Raising a lower bound with many small moment matrices: one C–N π bond and one Si–N σ bond of the molecule C=N[SiH2]N

The molecule CH₆N₂Si (SMILES C=N[SiH2]N, with its heavy atoms numbered from the left). Bond lengths in Å: C–N2 1.25; Si–N4 1.72. We keep 4 electrons in 4 atom-centred combinations of RHF/6-31G* orbitals, and freeze the other 36. They are 1 = p(C), 2 = p(N2), 3 = sp(Si→N4), 4 = sp(N4→Si).

Let a_p and b_p remove an up and a down electron from orbital p, and E_pq = a_p†a_q + b_p†b_q. Then H = Σ h_pq E_pq + ½ Σ (pq|rs) (E_pq E_rs − δ_qr E_ps) is defined by these rounded integrals, with h_pq = h_qp and (pq|rs) = (qp|rs) = (rs|pq). Any others are set to zero. That can drop small repulsion integrals, apart from their mean field, which we add to h. With that and the rounding, this H is only a model of the active space. Energies are in millihartree.
h11 = −1014, h22 = −1286, h33 = −1089, h44 = −1671, h12 = −165, h13 = 8, h14 = 2, h23 = −65, h24 = 15, h34 = −402
(11|11) = 607, (11|22) = 361, (11|33) = 178, (11|44) = 148, (22|22) = 725, (22|33) = 264, (22|44) = 209, (33|33) = 437, (33|44) = 410, (44|44) = 854
(12|12) = 7, (23|23) = 3, (34|34) = 23
(11|12) = −10, (11|13) = −2, (11|14) = 4, (11|24) = 2, (11|34) = −5, (22|12) = −16, (22|13) = 3, (22|23) = −8, (22|24) = 9, (22|34) = −5, (33|13) = −4, (33|23) = −4, (33|24) = −2, (33|34) = 36, (44|13) = −6, (44|14) = 4, (44|23) = −9, (44|24) = 5, (44|34) = 37
(13|34) = −2, (23|34) = −2

E₀ is the lowest energy of this finite-basis H for N↑ = 2 up and N↓ = 2 down electrons. Write u_p = a_p†a_p and d_p = b_p†b_p for the occupations. ⟨H⟩ is linear in the moments, the expectation values of normal-ordered products, which make up the reduced density matrices (RDMs). As H is real, we can take the state to be real, so that a product and its adjoint have the same moment. We also average every state over exchanging up and down, so that ⟨d1⟩ = ⟨u1⟩ and so on. Minimizing ⟨H⟩ over all values of the moments that meet a chosen set of necessary conditions is a semidefinite program, and gives a lower bound (the variational 2-RDM method, or bootstrap).

The N-representability conditions that we impose are:
- Sum rules: ⟨(N↑ − 2)X⟩ = ⟨(N↓ − 2)X⟩ = 0, where X is 1, a_p†a_q or b_p†b_q.
- Box bounds: a product of occupations has a moment between 0 and 1, and any other moment is within ±0.5.
- ⟨A†A⟩ ≥ 0 for each single operator A that is a product of one or two creators or annihilators.
- The square O†O has ⟨O†O⟩ ≥ 0 for every real combination O of the operators in a chosen basis, so that their moment matrix ⟨A†B⟩ is positive semidefinite. It has a block for each way of changing N↑ and N↓, up to exchanging them: a†a (with b†b and 1), a†b, aa, ba, a†a†, a†b†, a and a†. Complete blocks give the P (pair), Q (hole pair) and G (particle–hole) conditions.

This H is small enough to diagonalize, so we do that first. To make a trial state, we take the main kets of the exact lowest state, and optimize and round their amplitudes. This trial state, which we don't normalize, gives an upper bound. In its kets, pq creates the singlet pair a_p†b_q† + a_q†b_p†, and pp creates a_p†b_p†.
ψ = 100|12 44⟩ + 81|22 44⟩ + 68|12 34⟩ + 55|11 44⟩ + 54|22 34⟩ + 38|11 34⟩ + 34|12 33⟩ + 27|22 33⟩ + 19|11 33⟩ + 14|13 44⟩ + 14|23 44⟩ − 10|14 33⟩ − 9|24 33⟩ + 3|11 24⟩ − 3|14 22⟩
Its energy is U ≈ −4459.244, and its correlation energy, counted from the determinant of its most occupied natural orbitals, is 34. The orbitals hold 0.88, 1.10, 0.58 and 1.44 electrons. By the gap we mean U minus the lower bound, and by a gain or loss a rise or fall of the lower bound. We also solve with complete blocks beforehand, and use that bound and E₀ to judge our progress and decide when to stop.

We start with these operators in the basis:
Complete blocks: a†a†, a†b†
The bound is then −4926.

Small matrices are cheaper than large ones, so instead of enlarging that basis we now choose small sets of operators of one type, and require each set's own moment matrix to be positive semidefinite. Sets may overlap. A step can start a new set, extend one, or merge two, and its cost is the number of new entries below the diagonal. At each step we look for moves that would rule out the current minimizer, and shortlist them by cheap estimates that use ψ. We try each candidate by solving again, and keep the one that gains most for its cost. Those that we show or work through are picked afterwards: the best of each sort of move, and a random sample of the others. Choices are made before rounding, and ties or very near ties are broken arbitrarily. Gains, losses and computed bounds follow from the rounded gaps, so a very small gain or loss shows as zero. Moments, matrix entries, weights and other diagnostics are each rounded from unrounded values, so they can disagree in the last digits, or show as zero when small. Numbers are computed in floating point unless they are called proved. Proved bounds are rounded outwards, and the windows between them come from the printed numbers, as do percentages. By the minimizer we mean the optimal moments, taken near their analytic centre if they aren't unique.

Steps 1 to 4, showing only what we keep:
step | gap | choice | cost | gain
1 | 467 | start {b4a3, b4a4} | 1 | 327
2 | 139.8 | start {a3†b1, a3†b2} | 1 | 68.6
3 | 71.2 | start {b1a1, b2a2} | 1 | 13.7
4 | 57.5 | add b2a1 to {b1a1, b2a2} | 2 | 30.5

The dual solution is a certificate: it writes ⟨H⟩ as the bound plus nonnegative terms, such as weighted squares. A term's slack is its value in ψ, so the slacks add up to the gap and show where the bound, or ψ, falls short. In a tight certificate, an operator's square can therefore have a large weight only if the operator nearly annihilates ψ. A certificate's split into squares isn't unique, so squares that we quote in different places can come from different splits.

Step 5. The gap is 26.97. We try 22 candidates, and show 4.
Terms with most slack, taking at most one from each block: the square of a2†b2† + 0.5 a4†b4† + 0.38 a2†b4† + 0.38 a4†b2† + … with weight 33 has 11; the square of a1†a2† − 0.28 a1†a4† − 0.07 a2†a4† − 0.06 a2†a3† + … with weight 845 has 3.2.
candidate | a violated O | ⟨O†O⟩ | in ψ | cost | gain
add b3a2 to {b1a1, b2a1, b2a2} | b2a2 − b3a2 − 0.8 b2a1 | −0.71 | 0.16 | 3 | 10.14
start {a1†b3, a1†b4} | a1†b3 − 0.6 a1†b4 | −0.037 | 0.0089 | 1 | 2.26
start {b2a1, b3a3} | b3a3 − 0.6 b2a1 | −0.26 | 0.18 | 1 | 2.11
start {b3a3, b4a3} | b3a3 − 0.5 b4a3 | −0.080 | 0.0039 | 1 | 3.01
We add b3a2 to {b1a1, b2a1, b2a2}.

Step 6. The gap is 16.83. We try 21 candidates, and show 5.
Slack in each block or other part of the certificate, leaving out any that rounds to zero: box bounds 2.0, single operators 2.0, ba 3.0, a†a† 2.3, a†b† 7.5.
The off-diagonal moments that lower the minimizer's energy most, relative to ψ, are ⟨a2†a3⟩ = 0.089 (0.065 in ψ; coefficient −260 in ⟨H⟩, counting every term with this moment), ⟨d4a2†a3⟩ = 0.12 (0.05 in ψ; coefficient −36 in ⟨H⟩), ⟨d3a2†a3⟩ = 0.18 (0.02 in ψ; coefficient −16 in ⟨H⟩) and ⟨d1a1†a4⟩ = −0.15 (−0.02 in ψ; coefficient 16 in ⟨H⟩).
candidate | a violated O | ⟨O†O⟩ | in ψ | cost | gain
add b3a3 to {b4a3, b4a4} | b3a3 − 0.5 b4a3 | −0.083 | 0.0039 | 2 | 5.21
start {a1†b3, a1†b4} | a1†b3 − 0.6 a1†b4 | −0.040 | 0.0089 | 1 | 3.42
start {b1a1, b1a3} | b1a1 − 0.8 b1a3 | −0.15 | 0.16 | 1 | 1.13
start {b3a2, b3a3} | b3a3 − 0.6 b3a2 | −0.14 | 0.10 | 1 | 3.02
start {b3a3, b4a3} | b3a3 − 0.5 b4a3 | −0.083 | 0.0039 | 1 | 4.21
We start {b3a3, b4a3}.

Step 7. The gap is 12.62. We try 26 candidates, and show 9.
The minimizer has ⟨a1†b1†b3a3⟩ = −0.22 (0.00 in ψ; coefficient 0 in ⟨H⟩), ⟨u1d1⟩ = 0.10 and ⟨u3d3⟩ = 0.05. For O = b3a3 + 0.9 b1a1,
⟨O†O⟩ = ⟨u3d3⟩ + 0.81⟨u1d1⟩ + 1.8⟨a1†b1†b3a3⟩ = 0.05 + 0.08 − 0.40 = −0.27, against 0.14 in ψ.
candidate | a violated O | ⟨O†O⟩ | in ψ | cost | gain
merge {b4a3, b4a4} and {b3a3, b4a3} | b4a3 − 0.8 b3a3 − 0.5 b4a4 | −0.012 | 0.0092 | 1 | 1.00
add b3a1 to {b4a3, b4a4} | b4a3 − 0.7 b4a4 − 0.6 b3a1 | −0.10 | 0.017 | 2 | 1.77
add b4a2 to {b4a3, b4a4} | b4a3 − 0.7 b4a4 − 0.3 b4a2 | −0.039 | 0.0092 | 2 | 2.41
add b1a1 to {b3a3, b4a3} | b3a3 + 0.9 b1a1 | −0.27 | 0.14 | 2 | 0.66
add b4a4 to {b3a3, b4a3} | b4a3 − 0.8 b3a3 − 0.5 b4a4 | −0.012 | 0.0092 | 2 | 1.00
start {a3†b4, a4†b4} | a4†b4 + 0.7 a3†b4 | −0.0057 | 0.00070 | 1 | 0.98
start {b1a1, b3a3} | b3a3 + 0.9 b1a1 | −0.27 | 0.14 | 1 | 0.33
start {b2a1, b2a2, b3a3} | b3a3 − 0.8 b2a1 + 0.7 b2a2 | −0.64 | 0.082 | 3 | 0.81
start {b2a3, b3a3} | b3a3 − 0.7 b2a3 | −0.062 | 0.11 | 1 | 0.55
We add b4a2 to {b4a3, b4a4}.

Step 8. The gap is 10.21. We try 18 candidates, and show 6.
The minimizer has ⟨a1†b2†b3a3⟩ = 0.39 (0.00 in ψ; coefficient 0 in ⟨H⟩), ⟨a1†b1†b3a3⟩ = −0.32 (0.00 in ψ; coefficient 0 in ⟨H⟩), ⟨u1⟩ = 0.44, ⟨u2⟩ = 0.56, ⟨u3⟩ = 0.29, ⟨u1d3⟩ = 0.14, ⟨u2d3⟩ = 0.15, ⟨a1†a2⟩ = 0.45 and ⟨d3a1†a2⟩ = 0.13. For O = a1†b3 − 0.8 a3†b1 + 0.8 a3†b2,
⟨O†O⟩ = [⟨u3⟩ − ⟨u1d3⟩] + 0.64[⟨u1⟩ − ⟨u1d3⟩] + 0.64[⟨u2⟩ − ⟨u2d3⟩] + 1.6⟨a1†b1†b3a3⟩ − 1.6⟨a1†b2†b3a3⟩ − 1.28[⟨a1†a2⟩ − ⟨d3a1†a2⟩] = 0.15 + 0.19 + 0.26 − 0.51 − 0.62 − 0.41 = −0.94, against 0.20 in ψ.
candidate | a violated O | ⟨O†O⟩ | in ψ | cost | gain
add a1†b3 to {a3†b1, a3†b2} | a1†b3 − 0.8 a3†b1 + 0.8 a3†b2 | −0.94 | 0.20 | 2 | 1.47
add a2†b3 to {a3†b1, a3†b2} | a2†b3 + 0.9 a3†b1 − 0.7 a3†b2 | −0.84 | 0.17 | 2 | 1.39
add b1a1 to {b3a3, b4a3} | b3a3 + 0.9 b1a1 | −0.44 | 0.14 | 2 | 1.72
start {a2†b3, a3†b1} | a2†b3 + 0.8 a3†b1 | −0.29 | 0.33 | 1 | 0.76
start {b1a1, b3a3} | b3a3 + 0.9 b1a1 | −0.44 | 0.14 | 1 | 1.33
start {b1a2, b3a3} | b3a3 − 0.7 b1a2 | −0.34 | 0.22 | 1 | 1.10
We start {b1a1, b3a3}.

Step 9. The gap is 8.88. We try 25 candidates, and show 6.
Terms with most slack: the square of a4†b4† + 0.54 a3†b4† + 0.54 a4†b3† + 0.47 a3†b3† + … with weight 256 has 1.7; the square of b2a2 − 0.54 b2a1 − 0.42 b1a1 − 0.2 b3a2 with weight 302 has 1.6.
Off the diagonal, the energy is lowered most by ⟨a2†a3⟩ = 0.078 (0.065 in ψ; coefficient −260 in ⟨H⟩), ⟨a3†a4⟩ = 0.4433 (0.4420 in ψ; coefficient −1608 in ⟨H⟩), ⟨a2†b3†b2a3⟩ = −0.19 (0.00 in ψ; coefficient 6 in ⟨H⟩) and ⟨d2a2†a3⟩ = 0.063 (0.030 in ψ; coefficient −32 in ⟨H⟩).
The minimizer has ⟨a1†b1†b3a3⟩ = −0.071 (0.00 in ψ; coefficient 0 in ⟨H⟩), ⟨u1d1⟩ = 0.10, ⟨u3d3⟩ = 0.049, ⟨u4d4⟩ = 0.47, ⟨a1†b1†b4a4⟩ = −0.02 and ⟨a3†b3†b4a4⟩ = 0.146. For O = b3a3 + 0.5 b1a1 − 0.3 b4a4,
⟨O†O⟩ = ⟨u3d3⟩ + 0.25⟨u1d1⟩ + 0.09⟨u4d4⟩ + ⟨a1†b1†b3a3⟩ − 0.6⟨a3†b3†b4a4⟩ − 0.3⟨a1†b1†b4a4⟩ = 0.049 + 0.025 + 0.042 − 0.071 − 0.088 + 0.006 = −0.037, against 0.033 in ψ.
candidate | a violated O | ⟨O†O⟩ | in ψ | cost | gain
merge {b3a3, b4a3} and {b1a1, b3a3} | b3a3 + 0.6 b1a1 − 0.5 b4a3 | −0.078 | 0.040 | 1 | 0.39
add b4a2 to {b1a1, b2a1, b2a2, b3a2} | b3a2 − 0.9 b2a2 − 0.6 b4a2 + 0.5 b2a1 | −0.068 | 0.0052 | 4 | 1.92
add b4a4 to {b1a1, b3a3} | b3a3 + 0.5 b1a1 − 0.3 b4a4 | −0.037 | 0.033 | 2 | 0.27
start {a1†b2, a2†b1, a4†b3} | a4†b3 − 0.8 a2†b1 − 0.7 a1†b2 | −0.54 | 0.062 | 3 | 0.39
start {a2†b1, a3†b3} | a2†b1 + 0.8 a3†b3 | −0.24 | 0.25 | 1 | 0.15
start {a3†b4, a4†b4} | a4†b4 + 0.7 a3†b4 | −0.0046 | 0.00070 | 1 | 0.59
We start {a3†b4, a4†b4}.

Step 10. The gap is 8.29. We try 25 candidates, and show 8.
candidate | a violated O | ⟨O†O⟩ | in ψ | cost | gain
merge {b1a1, b2a1, b2a2, b3a2} and {b1a1, b3a3} | b1a1 + b3a3 − 0.7 b2a1 | −0.23 | 0.067 | 3 | 0.48
merge {b3a3, b4a3} and {b1a1, b3a3} | b3a3 + 0.7 b1a1 − 0.5 b4a3 | −0.089 | 0.053 | 1 | 0.47
add b4a2 to {b1a1, b2a1, b2a2, b3a2} | b3a2 − 0.9 b2a2 + 0.6 b2a1 − 0.6 b4a2 | −0.085 | 0.0029 | 4 | 2.10
add b1a1 to {b4a2, b4a3, b4a4} | b4a3 − 0.7 b4a4 − 0.6 b1a1 | −0.042 | 0.047 | 3 | 0.51
add b2a1 to {b1a1, b3a3} | b1a1 + b3a3 − 0.7 b2a1 | −0.23 | 0.067 | 2 | 0.46
start {a1†b1, a1†b2, a3†b3} | a3†b3 − 0.9 a1†b1 + 0.9 a1†b2 | −1.0 | 0.24 | 3 | 0.22
start {a2†b1, a3†b3, a3†b4} | a2†b1 + 0.9 a3†b3 − 0.7 a3†b4 | −0.72 | 0.11 | 3 | 0.32
start {a2†b1, a4†b3} | a4†b3 − 0.9 a2†b1 | −0.19 | 0.14 | 1 | 0.17
We add b4a2 to {b1a1, b2a1, b2a2, b3a2}.

Step 11. The gap is 6.19. We try 26 candidates, and show 8.
Slack by part: a†b 0.2, ba 1.3, a†a† 1.5, a†b† 3.2.
Terms with most slack: the square of a4†b4† + 0.75 a1†b4† + 0.75 a4†b1† − 0.56 a2†b4† + … with weight 43 has 1.1; the square of a1†a4† − 0.9 a1†a2† + 0.41 a1†a3† + 0.15 a2†a4† + … with weight 141 has 0.9; the square of b3a3 + 0.75 b1a1 with weight 3.7 has 0.44.
Off the diagonal, the energy is lowered most by ⟨a2†a3⟩ = 0.086 (0.065 in ψ; coefficient −260 in ⟨H⟩), ⟨d2a2†a3⟩ = 0.050 (0.030 in ψ; coefficient −32 in ⟨H⟩) and ⟨a3†b3†b4a4⟩ = 0.153 (0.163 in ψ; coefficient 46 in ⟨H⟩).
The minimizer has ⟨a1†b3†b1a3⟩ = −0.29 (0.00 in ψ; coefficient 0 in ⟨H⟩), ⟨a1†b3†b1a4⟩ = 0.17 (0.00 in ψ; coefficient 0 in ⟨H⟩), ⟨u3⟩ = 0.29, ⟨u4⟩ = 0.72, ⟨u1u3⟩ = 0.16, ⟨u1u4⟩ = 0.28, ⟨a3†a4⟩ = 0.44 and ⟨u1a3†a4⟩ = 0.21. For O = b1†b3 + 0.9 a1†a3 − 0.6 b1†b4,
⟨O†O⟩ = 1.81[⟨u3⟩ − ⟨u1u3⟩] + 0.36[⟨u4⟩ − ⟨u1u4⟩] + 1.8⟨a1†b3†b1a3⟩ − 1.2[⟨a3†a4⟩ − ⟨u1a3†a4⟩] − 1.08⟨a1†b3†b1a4⟩ = 0.24 + 0.16 − 0.52 − 0.28 − 0.18 = −0.58, against 0.16 in ψ.
candidate | a violated O | ⟨O†O⟩ | in ψ | cost | gain
merge {b3a3, b4a3} and {b1a1, b3a3} | b3a3 + 0.7 b1a1 − 0.5 b4a3 | −0.093 | 0.053 | 1 | 0.43
add a2†b4 to {a3†b4, a4†b4} | a4†b4 + 0.7 a3†b4 + 0.1 a2†b4 | −0.0026 | 0.0015 | 2 | 0.71
add b1a1 to {b3a3, b4a3} | b3a3 + 0.7 b1a1 − 0.5 b4a3 | −0.093 | 0.053 | 2 | 0.43
add b4a4 to {b1a1, b3a3} | b3a3 + 0.5 b1a1 − 0.3 b4a4 | −0.035 | 0.033 | 2 | 0.25
start {a1†a3, b1†b3, b1†b4} | b1†b3 + 0.9 a1†a3 − 0.6 b1†b4 | −0.58 | 0.16 | 3 | 0.08
start {a1†b1, a3†b3, a3†b4} | a3†b3 − 0.8 a1†b1 − 0.7 a3†b4 | −0.41 | 0.23 | 3 | 0.08
start {b2a1, b2a2, b3a3} | b2a2 + b3a3 − 0.9 b2a1 | −0.17 | 0.067 | 3 | 0.32
start {b3a1, b4a1, b1a3} | b3a1 + b1a3 − 0.6 b4a1 | −0.62 | 0.15 | 3 | 0.09
We merge {b3a3, b4a3} and {b1a1, b3a3}.

Step 12. The gap is 5.76. We try 19 candidates, and show 4.
candidate | a violated O | ⟨O†O⟩ | in ψ | cost | gain
merge {b4a2, b4a3, b4a4} and {b1a1, b3a3, b4a3} | b4a3 − 0.9 b3a3 − 0.4 b4a4 − 0.04 b1a1 | −0.0056 | 0.0054 | 4 | 0.37
add a1†b4 to {a3†b4, a4†b4} | a4†b4 + 0.7 a3†b4 − 0.1 a1†b4 | −0.0021 | 0.0022 | 2 | 0.68
add b4a1 to {b4a2, b4a3, b4a4} | b4a3 − 0.7 b4a4 − 0.3 b4a1 | −0.014 | 0.0067 | 3 | 0.20
start {a1†a3, b1†b3} | a1†a3 + b1†b3 | −0.32 | 0.33 | 1 | 0.04
We add a1†b4 to {a3†b4, a4†b4}.

Step 13. The gap is 5.08. We try 18 candidates, and show 8.
The minimizer has ⟨a1†b3†b1a3⟩ = −0.32 (0.00 in ψ; coefficient 0 in ⟨H⟩), ⟨a1†b3†b2a3⟩ = 0.17 (0.00 in ψ; coefficient 0 in ⟨H⟩), ⟨u1d3⟩ = 0.15, ⟨u2d3⟩ = 0.14 and ⟨d3a1†a2⟩ = 0.13. For O = b3a1 + b1a3 − 0.7 b3a2,
⟨O†O⟩ = 2⟨u1d3⟩ + 0.49⟨u2d3⟩ + 2⟨a1†b3†b1a3⟩ − 1.4⟨d3a1†a2⟩ − 1.4⟨a1†b3†b2a3⟩ = 0.30 + 0.07 − 0.64 − 0.18 − 0.24 = −0.69, against 0.15 in ψ.
candidate | a violated O | ⟨O†O⟩ | in ψ | cost | gain
merge {b4a2, b4a3, b4a4} and {b1a1, b3a3, b4a3} | b4a3 − 0.9 b3a3 − 0.4 b4a4 − 0.03 b1a1 | −0.0070 | 0.0053 | 4 | 0.42
add b4a1 to {b4a2, b4a3, b4a4} | b4a3 − 0.7 b4a4 − 0.3 b4a1 | −0.021 | 0.0067 | 3 | 0.32
add b3a4 to {b4a2, b4a3, b4a4} | b4a4 − 0.73 b4a3 − 0.7 b3a4 | −0.0038 | 0.010 | 3 | 0.16
add b2a4 to {b1a1, b3a3, b4a3} | b3a3 − 0.5 b4a3 − 0.2 b2a4 | −0.011 | 0.0047 | 3 | 0.38
add b4a4 to {b1a1, b3a3, b4a3} | b4a3 − 0.9 b3a3 − 0.4 b4a4 | −0.0069 | 0.0052 | 3 | 0.27
start {a1†a3, b1†b3} | a1†a3 + b1†b3 | −0.37 | 0.33 | 1 | 0.02
start {b3a1, b3a2, b1a3} | b3a1 + b1a3 − 0.7 b3a2 | −0.69 | 0.15 | 3 | 0.04
start {b3a1, b1a3, b2a3} | b3a1 + b1a3 − 0.7 b2a3 | −0.68 | 0.15 | 3 | 0.04
We add b2a4 to {b1a1, b3a3, b4a3}.

Step 14. The gap is 4.70. We try 18 candidates, and show 8.
The minimizer has ⟨u3d4⟩ = 0.236 (0.231 in ψ) and ⟨d3a1†a4⟩ = 0.008 (−0.008 in ψ; coefficient 0 in ⟨H⟩). For A = a4†b4, B = a3†b4 and C = a3†b1,
⟨A†A⟩ = ⟨u4⟩ − ⟨u4d4⟩ = 0.23086
⟨A†B⟩ = −⟨d4a3†a4⟩ = −0.33247, ⟨B†B⟩ = ⟨u4⟩ − ⟨u3d4⟩ = 0.48145
⟨A†C⟩ = −⟨a1†b4†b3a4⟩ = 0.0237, ⟨B†C⟩ = ⟨a1†a4⟩ − ⟨d3a1†a4⟩ = −0.0647, ⟨C†C⟩ = ⟨u1⟩ − ⟨u1d3⟩ = 0.284
So O = A + 0.7B + 0.08C has ⟨O†O⟩ = −0.00032, against 0.0025 in ψ.
candidate | a violated O | ⟨O†O⟩ | in ψ | cost | gain
merge {b4a2, b4a3, b4a4} and {b1a1, b3a3, b4a3, b2a4} | b4a3 − 0.7 b3a3 − 0.46 b4a4 − 0.1 b1a1 − 0.1 b4a2 + 0.05 b2a4 | −0.0031 | 0.0014 | 6 | 0.29
add a3†b1 to {a1†b4, a3†b4, a4†b4} | a4†b4 + 0.7 a3†b4 + 0.1 a3†b1 − 0.05 a1†b4 | −0.0014 | 0.0034 | 3 | 0.15
add b3a3 to {b4a2, b4a3, b4a4} | b4a3 − 0.5 b3a3 − 0.5 b4a4 − 0.1 b4a2 | −0.0013 | 0.0011 | 3 | 0.12
add b3a1 to {b1a1, b2a1, b2a2, b3a2, b4a2} | b1a1 − 0.7 b3a1 − 0.5 b2a1 + 0.4 b4a2 | −0.063 | 0.012 | 5 | 0.18
start {a1†a3, b1†b3, b1†b4} | a1†a3 + b1†b3 − 0.6 b1†b4 | −0.63 | 0.19 | 3 | 0.03
start {a1†b1, a1†b2, a4†b3} | a4†b3 + 0.8 a1†b1 − 0.8 a1†b2 | −0.37 | 0.067 | 3 | 0.04
start {b3a1, b1a3} | b3a1 + b1a3 | −0.27 | 0.26 | 1 | 0.01
start {b2a3, b3a3, b4a3} | b3a3 − 0.5 b2a3 − 0.5 b4a3 | −0.040 | 0.020 | 3 | 0.13
We add a3†b1 to {a1†b4, a3†b4, a4†b4}.

Step 15. The gap is 4.55. We try 19 candidates, and show 6.
Slack by part: a†b 0.17, ba 0.53, a†a† 1.39, a†b† 2.46.
Terms with most slack: the square of a4†b4† + 0.55 a1†b1† + 0.51 a3†b4† + 0.51 a4†b3† + … with weight 183 has 0.9; the square of a1†a4† − 0.58 a1†a2† + 0.46 a1†a3† + 0.29 a2†a4† + … with weight 123 has 0.8; the square of b2a2 − 0.58 b2a1 − 0.4 b3a2 − 0.28 b1a1 + … with weight 188 has 0.41.
candidate | a violated O | ⟨O†O⟩ | in ψ | cost | gain
merge {b4a2, b4a3, b4a4} and {b1a1, b3a3, b4a3, b2a4} | b4a3 − 0.7 b3a3 − 0.46 b4a4 − 0.1 b1a1 − 0.1 b4a2 + 0.06 b2a4 | −0.0032 | 0.0014 | 6 | 0.32
add a4†b1 to {a1†b4, a3†b1, a3†b4, a4†b4} | a4†b1 + 0.74 a3†b1 + 0.7 a4†b4 + 0.5 a3†b4 | −0.0024 | 0.0066 | 4 | 0.09
add b3a3 to {b4a2, b4a3, b4a4} | b4a3 − 0.5 b3a3 − 0.5 b4a4 − 0.1 b4a2 | −0.0014 | 0.0011 | 3 | 0.12
start {a1†b1, a3†b3, a3†b4} | a3†b3 − 0.7 a1†b1 − 0.7 a3†b4 | −0.35 | 0.18 | 3 | 0.02
start {b3a2, b3a3, b4a4} | b3a3 − 0.4 b3a2 − 0.3 b4a4 | −0.021 | 0.015 | 3 | 0.09
start {b2a3, b3a3, b4a4} | b3a3 − 0.4 b2a3 − 0.3 b4a4 | −0.021 | 0.015 | 3 | 0.09
We merge {b4a2, b4a3, b4a4} and {b1a1, b3a3, b4a3, b2a4}.

Steps 16 to 21, showing only what we keep:
step | gap | choice | cost | gain
16 | 4.23 | add b3a2 to {b1a1, b4a2, b3a3, b4a3, b2a4, b4a4} | 6 | 0.45
17 | 3.78 | add b2a4 to {b1a1, b2a1, b2a2, b3a2, b4a2} | 5 | 0.13
18 | 3.65 | add b1a3 to {b1a1, b2a1, b2a2, b3a2, b4a2, b2a4} | 6 | 0.07
19 | 3.58 | add a2†b4 to {a1†b4, a3†b1, a3†b4, a4†b4} | 4 | 0.07
20 | 3.51 | add b1a2 to {b1a1, b2a1, b2a2, b3a2, b4a2, b1a3, b2a4} | 7 | 0.09
21 | 3.42 | add a3†b3 to {a1†b4, a2†b4, a3†b1, a3†b4, a4†b4} | 5 | 0.06

We stop here to keep the program small. We end with 4 sets and 65 entries, for which the bound is −4462.60 and the gap is 3.36:
set | loss if removed
a3†b1, a3†b2 | 0.00
a1†b4, a2†b4, a3†b1, a3†b3, a3†b4, a4†b4 | 1.85
b1a1, b3a2, b4a2, b3a3, b4a3, b2a4, b4a4 | 82.2
b1a1, b2a1, b1a2, b2a2, b3a2, b4a2, b1a3, b2a4 | 37.5
Merging all the sets of each type would take 76 entries and leave a gap of 3.24.

Completing every block, which gives all of P, Q and G, would leave a gap of 0.503. Adding the T1 and T2 conditions as well, ⟨O†O + OO†⟩ ≥ 0 for every cubic O, would leave 0.427.

For a proof in whole numbers, we take the conditions that we chose, and leave out operators or split blocks wherever that loses little. We then search for whole numbers near their sum-of-squares certificate for 10⟨H⟩, by lattice reduction and simulated annealing. Each Gram matrix Z below is given by its lower triangle. It is positive semidefinite, since in Gaussian elimination every pivot is positive, and so Σ Z_AB ⟨A†B⟩ ≥ 0.

a4†b4: 4791
a3†b4: 3318 2298
a2†b4: 228 158 11
a3†b1: 42 29 2 1
Pivots: 4791, 0.12, 0.07, 0.50

b4a3: 2397
b3a3: −406 1333
b4a4: −1516 −167 1101
b3a2: −146 −177 157 419
b4a2: −249 28 164 −198 149
b1a1: −7 17 0 −108 61 30
b2a4: 48 −140 14 12 0 0 15
Pivots: 2397, 1264, 0.14, 316, 0.12, 0.07, 0.02

b1a1: 3058
b2a2: −66 2845
b1a2: 283 −2153 1949
b2a1: −1979 12 −405 1483
b3a2: 428 −603 129 0 754
b4a2: −129 232 20 −74 −388 206
Pivots: 3058, 2844, 302, 3.1, 3.2, 0.02

a1†a2†: 7286
a1†a4†: −350 1428
a3†a4†: 0 37 1151
a2†a4†: 84 −25 549 1030
a2†a3†: −217 0 390 736 537
a1†a3†: 729 736 44 0 −25 495
Pivots: 7286, 1411, 1150, 766, 0.50, 0.01

a4†b4†: 10616
a2†b2†: 0 3130
a3†b4†: 2906 123 2519
a1†b1†: 0 136 182 1745
a4†b3†: 2827 −123 230 −175 1680
a4†b2†: 126 −76 −48 68 219 932
a3†b3†: 397 30 918 −17 367 72 749
a1†b2†: −53 1009 51 740 −171 −88 −63 685
a2†b1†: 53 816 173 760 −51 74 63 475 591
a3†b2†: −64 208 −84 −141 118 645 48 −38 17 501
a4†b1†: 12 0 42 12 −94 4 −40 0 16 0 109
a2†b3†: −93 227 −12 −179 20 −12 41 −17 −5 30 0 43
a3†b1†: 0 0 −39 −14 −40 0 −54 0 −8 4 59 0 36
Pivots: 10616, 3130, 1719, 1721, 746, 886, 0.21, 63, 0.40, 1.7, 17, 0.15, 0.06

Sum rules: (N↑ − 2)(−4683 − 996 u1 + 50 a1†a2 − 314 a1†a3 + 168 a1†a4 + 622 u2 − 1458 a2†a3 + 780 a2†a4 + 4061 u3 − 1672 a3†a4 + 2528 u4 + 1237 d1 − 8 b1†b2 − 52 b1†b3 + 136 b1†b4 + 1275 d2 + 16 b2†b3 + 48 b2†b4 + 2288 d3 − 318 b3†b4 + 1614 d4)
Subtract the averages of all these from 10⟨H⟩. For example, these coefficients of 10⟨H⟩ split as follows:
⟨a1†a2⟩: −6600 = 100 (a†a†) − 6666 (a†b†) − 34 (sum rules)
⟨a2†a3⟩: −2600 = −2556 (a†a†) − 1470 (a†b†) + 1426 (sum rules)
⟨a3†a4⟩: −16080 = −2944 (a†a†) − 15444 (a†b†) + 2308 (sum rules)
⟨d2a1†a2⟩: −640 = −4282 (ba) + 3650 (a†b†) − 8 (sum rules)
⟨d3a3†a4⟩: 1440 = −812 (ba) + 2570 (a†b†) − 318 (sum rules)
⟨a3†b4†b3a4⟩: 460 = 460 (a†b†)
⟨d4a3†a4⟩: 1480 = −6636 (a†b) − 3032 (ba) + 11466 (a†b†) − 318 (sum rules)
The remainder is −44629 + 168⟨u1u2⟩, which by the box bounds is at least −44629.
So E₀ ≥ −44629/10. The computed bound was −4462.60, so this shorter proof gives up 0.30.

With the trial state, we have proved −4462.90 ≤ E₀ ≤ −4459.24, a window of 3.66, or 11% of ψ's correlation energy. Our earlier diagonalization gave E₀ ≈ −4459.67, so the lower bound is off by 3.23 and the upper by 0.43.